Exactly solvable pieces for the spin-2 Heisenberg model on the trillium lattice

Spins 2 sit on the infinite trillium lattice (a chiral cubic net with three triangles at each site). Its 3D cell has four sites (A1 to A4), and A2(0,0,−1) is A2 shifted by (0,0,−1) cells. Each cell's twelve bonds are equivalent, with J = 1: A1–A2, A1–A2(0,0,−1), A1–A3, A1–A3(0,1,0), A1–A4, A1–A4(1,0,0), A2–A3, A2–A3(1,0,0), A2–A4(1,0,1), A2–A4(1,−1,1), A3–A4(0,−1,0), A3–A4(0,−1,1).
H = Σ J Sᵢ·Sⱼ counts each bond once, with ħ = 1. Bound the ground-state energy per site, e.

Decimal bounds are rounded outwards (lower ones down, upper ones up). Gaps and percentages come from the printed numbers.

Let c be the mean of ⟨S·S⟩ over the bonds. There are 3 bonds per site, so e = 3c. An operator inequality on a small piece, averaged over its symmetry copies, constrains c in any state. Minimizing e under such constraints gives a lower bound. A piece's sites are numbered as listed, and a sum of spins shares its letter with its quantum number.

Single bonds allow −6 ≤ c ≤ 4, so e ≥ −18, with the optimum c = −6.

Stars.
(a) On the six-arm star {A1, A2, A3, A4, A2(0,0,−1), A3(0,1,0), A4(1,0,0)}, K = S₂+…+S₇ and T = S₁+K give S₁·K = (1/2)T(T+1) − (1/2)K(K+1) − 3, with minimum −26 at (K, T) = (12, 10) (next −24 at (11, 9), then −22 at (10, 8)). Its six bonds give 6c ≥ −26, which the last optimum's −36 violates.
By (a), e = (1/2)(6c) ≥ −13, now at c = −13/3.

Simplices.
(b) On the triangle {A1, A2, A3}, T = S₁+S₂+S₃ gives S₁·S₂ + S₁·S₃ + S₂·S₃ = (1/2)T(T+1) − 9, with minimum −9 at T = 0 (next −8 at 1, then −6 at 2). Its three bonds give 3c ≥ −9, which the last optimum's −13 violates.
By (b), e = (3c) ≥ −9, now at c = −3.

Pieces with weighted inner bonds.
(c) On the three-triangle windmill {A1, A2, A3, A4, A3(0,1,0), A2(0,0,−1), A4(1,0,0)}, K = S₂+S₃, L = S₄+S₅, M = S₆+S₇, N = K+L+M and T = S₁+N give 3S₁·N + 2S₆·S₇ + 2S₄·S₅ + 2S₂·S₃ = (3/2)T(T+1) − (3/2)N(N+1) + M(M+1) + L(L+1) + K(K+1) − 45, with minimum −60 at (K, L, M, N, T) = (2, 2, 2, 6, 4), (2, 2, 3, 7, 5), (2, 3, 3, 8, 6) and (3, 3, 3, 9, 7) (next −58), up to swapping like groups of sites. Its nine bonds, counted with their weights, give 24c ≥ −60, which the last optimum's −72 violates.
By (c), e = (1/8)(24c) ≥ −15/2, now at c = −5/2.

Trial states give upper bounds.
Point the spins in a plane, with A1 at 0°, A2 at 120°, A3 at 240°, A4 at 120°, and turn them by 0°, 0° and 240° per cell along the three axes. Then c = 4cos 120°, so e ≤ −6.
Put A3 and A4 down and A1 and A2 up in every cell. Then 8 of 12 bonds are antiparallel, so c = −4/3 and e ≤ −4.
On each antiparallel bond, with i up and j down, now apply exp(−2iθ SˣᵢSʸⱼ), and write s = sin θ, u = cos θ. These gates commute, and a partner of spin S shortens a site's mean spin by u^(2S). Summing 2S over a site's partners gives m = 16. With g = uᵐ⁻¹, a gated bond's ⟨S·S⟩ is multiplied by gᵢgⱼ + s(gᵢ + gⱼ), and any other's by u^(2S) for each partner that its ends don't share:
  c = (4/3)u²⁴ − (8/3)u³⁰ − (16/3)su¹⁵
At s = 0.1, c ≈ −1.60625 and e ≤ −4.8187.

Each row keeps the pieces above it, except in the last column. Gaps run from the exact fractions above to the −6 of the coplanar state, relative to its magnitude.
pieces added | inequalities kept for these pieces (the strongest for each left side) | e ≥ | gap | e ≥ from these and single bonds
single bonds | 2 | −18.0000 | 200% | −18.0000
stars | 1 | −13.0000 | 117% | −13.0000
simplices | 1 | −9.0000 | 50% | −9.0000
pieces with weighted inner bonds | 2 | −7.5000 | 25% | −7.5000
Of the inequalities kept in all rows together, one isn't printed above, as no bound in the table needs it.

So −7.5000 ≤ e ≤ −6.0000.